Magnetization steps of spins 1 on a polyhedron of 4 triangles and 10 quadrilaterals

All 14 sites have spin s = 1. H = Σ J Sᵢ·Sⱼ over 26 bonds:
J = 1 on the path 1–2–…–14, 1–6, 1–13, 2–5, 2–12, 3–10, 4–7, 4–9, 5–7, 6–14, 8–11, 8–14, 10–12, 11–13
Bound the lowest energy E(S) of each total spin. With M the total Sᶻ, which M are provably the ground state's in H − hM?

Bounds on E(S) are rounded outwards (lower ones down, upper ones up). Gaps, steps and percentages come from the printed numbers.

The polarized state has E(14) = 26×1 = 26. A magnon Σ uᵢS⁻ᵢ lowers this by ε if εuᵢ = Σⱼ J sⱼ(uᵢ − uⱼ). Here Σⱼ J sⱼ is 3 on {1,3,9,14} and 4 on {2,4…8,10,11,12,13}, which leads to ε(ε − 3)²(ε − 4)³(ε − 5)(ε − 7)(ε² − 7ε + 8)²(ε² − 8ε + 11) = 0. The largest ε is 7. With each spin split into 2s spins 1/2, magnons are bosons whose hard cores and SᶻSᶻ repulsion (J > 0) only raise the energy, so E(14 − k) ≥ 26 − 7k, and ε is the saturation field. A mode with this ε has u = 3 on {1,3,5,7,9,11,12,14} and −4 on {2,4,6,8,10,13}.

For S = 2, split H − 0.6M into solvable pieces, whose minima add up to a lower bound. S(A) sums the spins on the sites A, and a ⊗ b → c gives the sizes of two spins and of their sum. M′ is a piece's own M:
  0.2 S₂·S₅ − 0.2M′ is least at 1 ⊗ 1 → 0: 0.2×(−2) − 0.2×0 = −0.4; likewise S₂·S₁₂, S₇·S₈ and S₈·S₁₁
  0.1 S₁·S(2,6,13) is least at 1 ⊗ 3 → 2: 0.1×(−4) = −0.4; likewise S₃·S(2,4,10), S₉·S(4,8,10) and S₁₄·S(6,8,13)
  0.1 S₂·S(1,3) − 0.2M′ is least at 1 ⊗ 2 → 1: 0.1×(−3) − 0.2×1 = −0.5; likewise S₈·S(9,14)
  0.8 S₂·S(1,3,5,12) is least at 1 ⊗ 4 → 3: 0.8×(−5) = −4; likewise S₈·S(7,9,11,14)
  0.5 S₄·S(3,5,7,9) is least at 1 ⊗ 4 → 3: 0.5×(−5) = −2.5; likewise S₆·S(1,5,7,14), S₁₀·S(3,9,11,12) and S₁₃·S(1,11,12,14)
  0.25 S(4,5,7)² − 0.2M′ is least at spin 0: 0.25×0 − 0.2×0 = 0; likewise S(5,6,7)², S(10,11,12)² and S(11,12,13)²
  0.4 S(1,14)·S(6,13) − 0.4M′ is least at 2 ⊗ 2 → 0: 0.4×(−6) − 0.4×0 = −2.4; likewise S(3,9)·S(4,10)
Bonds in several pieces get their full J: 0.8 + 2×0.1 = 1 on 1–2; 0.5 + 0.4 + 0.1 = 1 on 1–6; 0.8 + 0.2 = 1 on 2–5; 2×0.5 = 1 on 4–5, 5–7 (and bonds equivalent by symmetry). The pieces' fields total 0.4 + 0.2 = 0.6 on 1, 3, 4, 6, 9, 10, 13, 14; 3×0.2 = 0.6 on 2, 5, 7, 8, 11, 12. Subtract the squares' s(s+1) terms, 6. The sum is −4×0.4 − 4×0.4 − 2×0.5 − 2×4 − 4×2.5 − 2×2.4 − 6 = −33, so at M = S, E(S) ≥ −33 + 0.6S.

A moment bound minimizes ⟨H⟩ requiring only ⟨O†O⟩ ≥ 0 for spin polynomials O of a given degree, and that S² acts as S(S+1) in the moments used. From degree 2 it also uses two facts about a sector's lowest state: ⟨[H, Sᵢ·Sⱼ×Sₖ]⟩ = 0, and ⟨[O, [H, O]]⟩ ≥ 0 for O = Σ c Sᵢ·Sⱼ. At S = 2 the sizes are 21 (<0.1 s) and 649 (2 s) moments. Certified bounds on E(S), with the pieces retuned for each S:
S | multiplets | magnons ≥ | pieces ≥ | degree 1 ≥ | degree 2 ≥ | trial ≤
13 | 13 | 19.000 | 18.800 | −0.501 | 18.753 | 19.000
12 | 91 | 12.000 | 11.600 | −7.001 | 12.011 | 12.383
11 | 441 | 5.000 | 4.400 | −13.001 | 5.769 | 6.213
10 | 1638 | −2.000 | −2.000 | −18.501 | 0.030 | 0.511
9 | 4914 | −9.000 | −8.000 | −23.501 | −5.202 | −4.711
8 | 12,285 | −16.000 | −13.467 | −28.001 | −9.923 | −9.445
7 | 26,091 | −23.000 | −18.000 | −32.001 | −14.130 | −13.684
6 | 47,619 | −30.000 | −22.000 | −35.501 | −17.819 | −17.418
5 | 75,075 | −37.000 | −26.000 | −38.501 | −20.987 | −20.640
4 | 102,102 | −44.000 | −29.500 | −41.001 | −23.632 | −23.341
3 | 118,482 | −51.000 | −31.000 | −43.001 | −25.748 | −25.514
2 | 113,841 | −58.000 | −31.800 | −43.710 | −27.290 | −27.153
1 | 83,097 | −65.000 | −32.000 | −42.458 | −26.948 | −26.523
0 | 30,537 | −72.000 | −32.000 | −39.766 | −26.010 | −25.562

Relative to the spectrum's width, about 26 + 27.153 = 53.153, the worst gaps to the trial energies are 87% for magnons (at S = 0), 12% for pieces (at S = 0), 37% for degree 1 (at S = 13) and 0.92% for degree 2 (at S = 9).

M = S is lowest wherever its trial energy − hS is below the lower bound − hS′ of every other spin S′. That proves these steps below saturation:
  M = 2 between h = 0 and −25.748 + 27.153 = 1.405
  M = 3 between h = −25.514 + 27.29 = 1.776 and −23.632 + 25.514 = 1.882
  M = 12 between h = 12.383 − 5.769 = 6.614 and 19 − 12.383 = 6.617
  M = 13 between h = 19 − 12.011 = 6.989 and 26 − 19 = 7
The widest of these, at 1/7 of the full M, spans 20% of the saturation field. With the upper and lower bounds swapped, the same test shows that S = 0 and 1 are never lowest at any h ≥ 0. The table leaves M = 4, 5, 6, 7, 8, 9, 10 and 11 undecided.